Bose–Hubbard model on the simple cubic lattice at filling 1/2

Each site of the infinite simple cubic lattice holds any number of bosons, n = b†b. A site has 6 neighbours.
H = −Σ_⟨ij⟩ K_ij + Σ u_i, with K_ij = b_i†b_j + h.c. and u = 6n(n − 1).
Bound e, the lowest energy per site at mean density ⟨n⟩ = 1/2.

Bounds and percentage ranges are rounded outwards (lower ends down, upper ends up). Gaps and other percentages come from the printed numbers.

Anderson's bound writes H as a sum of overlapping cluster Hamiltonians h, each at least its lowest level. A chemical potential handles the density: replacing u by v = u + 1.5n shifts e by 0.75. Each h conserves N = Σ n, so small N can be diagonalized (levels at or near the minimum are rounded down, to certified floors). For the tail of large N, h is bounded by a sum of one-site floors, since ±K_ij ≤ n_i + n_j.
A bond has h = −K₁₂ + (1/6)(v₁ + v₂). On |1, 1⟩, |2, 0⟩ (symmetrized) it is [1/2, −2; −2, 5/2]. For N = 0…2 the lowest levels are 0, −0.7501, −0.736. For whole n the floor is n² − 1.75n ≥ n − 1.75 on each end, so h ≥ N − 3.5, which is at least −0.5 from N = 3 on. So e ≥ −0.75 + 3 × (−0.7501) ≥ −3.001.

For the star of bonds around a site, let h be 0.54u + 1.46n at the centre, plus the mean of 0.46u + 1.42n − 3K over its 6 neighbours. For N = 0…7 the lowest levels are 0, −0.521, −0.796, −0.9213, −0.9219, −0.802, −0.551, −0.149, and none is below 0.420 from there to N = 10. For whole n the floor is 3.24n² − 4.78n ≥ 0.7n − 2.24 on the centre and 0.46n² − (217/300)n ≥ 0.7n − 151/150 on each of 6 tips, so h ≥ 0.7N − 8.28, which is at least −0.58 from N = 11 on. The stars add up to H with u replaced by u + 2.88n, so e ≥ −1.44 − 0.9219 ≥ −2.362.

Trial states bound e from above. The best Gutzwiller product of one-site states that was found has probabilities P(0), P(1), … ≈ 0.537, 0.427, 0.035, 0.001, <0.001, … with |⟨b⟩| = 0.66. From its unrounded amplitudes, on-site energy 0.451 and hopping −2.625 give e ≤ −2.174. Products of clusters of 2 sites, holding 1/6 of the bonds, give −2.181. Those of 4 sites, holding 1/3 of the bonds, give −2.188.

In the table, a cluster's bonds first have equal weights within a class, each with its share of its ends. Then each u, n and bond gets its own weight. The chemical potential is optimized for every entry. Sectors up to the listed N are certified one by one, on symmetric states, which hold the lowest level by Perron–Frobenius. A double star is a bond and every bond that touches it. Gaps from the reweighted bounds to −2.188 are relative to T = 2.63, the size of the hopping energy in the cluster product.
clusters | sites | N ≤ | states in the largest sector | e ≥ (equal) | e ≥ (reweighted) | gap | seconds
bonds | 2 | 24 | 13 | −3.001 | −3.001 | 31% | 0.07
4-rings | 4 | 6 | 16 | −2.564 | −2.564 | 14% | 0.03
two 4-rings on one bond | 6, 6 | 9 | 518 | −2.453 | −2.436 | 9.4% | 0.6
stars | 7 | 10 | 125 | −2.363 | −2.362 | 6.6% | 0.1
double stars | 12 | 20 | 75098 | −2.333 | −2.314 | 4.8% | 32

Once averaged over the lattice's symmetries, a state has the same ⟨n⟩, ⟨u⟩ and ⟨K⟩ throughout each class, and reweighting exploits that. The optimum of the equally weighted double stars has these uncertified averages:
part | averages | its best share of the class's u or K
α: 2 sites of degree 6 | ⟨n⟩ = 0.50, ⟨u⟩ = 0.381 | 0.64
β: 10 sites of degree 1 | ⟨n⟩ = 0.50, ⟨u⟩ = 0.336 | 0.36
1 bond α–α | ⟨K⟩ = 0.81 | 0.23
10 bonds α–β | ⟨K⟩ = 0.91 | 0.77
After reweighting, ⟨u⟩ = 0.371 on sites and ⟨K⟩ = 0.89 on bonds. Leaving the weights of n, of u or of the bonds unoptimized gives −2.316, −2.319 or −2.332. With all weights free, also making equivalent sites agree on every P(n) up to n = 4 adds nothing visible. At the reweighted optimum (−2.314) the 12-site cluster has N = 6, and P(n) ≈ 0.531, 0.439, 0.030, <0.001, … on a site of degree 6, against 0.536, 0.429, 0.034, 0.001, <0.001, … in the cluster product. Thus −2.314 ≤ e ≤ −2.188, and the Gutzwiller bound is too high by 0.53% to 5.4% of T.

With the hopping scaled by s, using reweighted stars:
s | e ≥ | Gutzwiller e ≤ | its largest |⟨b⟩|
1/4 | −0.490 | −0.423 | 0.56
1/2 | −1.064 | −0.942 | 0.61
3/4 | −1.695 | −1.535 | 0.64
5/4 | −3.051 | −2.843 | 0.67
3/2 | −3.755 | −3.531 | 0.68
2 | −5.189 | −4.941 | 0.69
As e is concave in s, the true hopping energy at s = 1 is at least (−5.189 + 2.188)/1 = −3.001 and at most (−2.188 + 0.49)/0.75 = −2.264.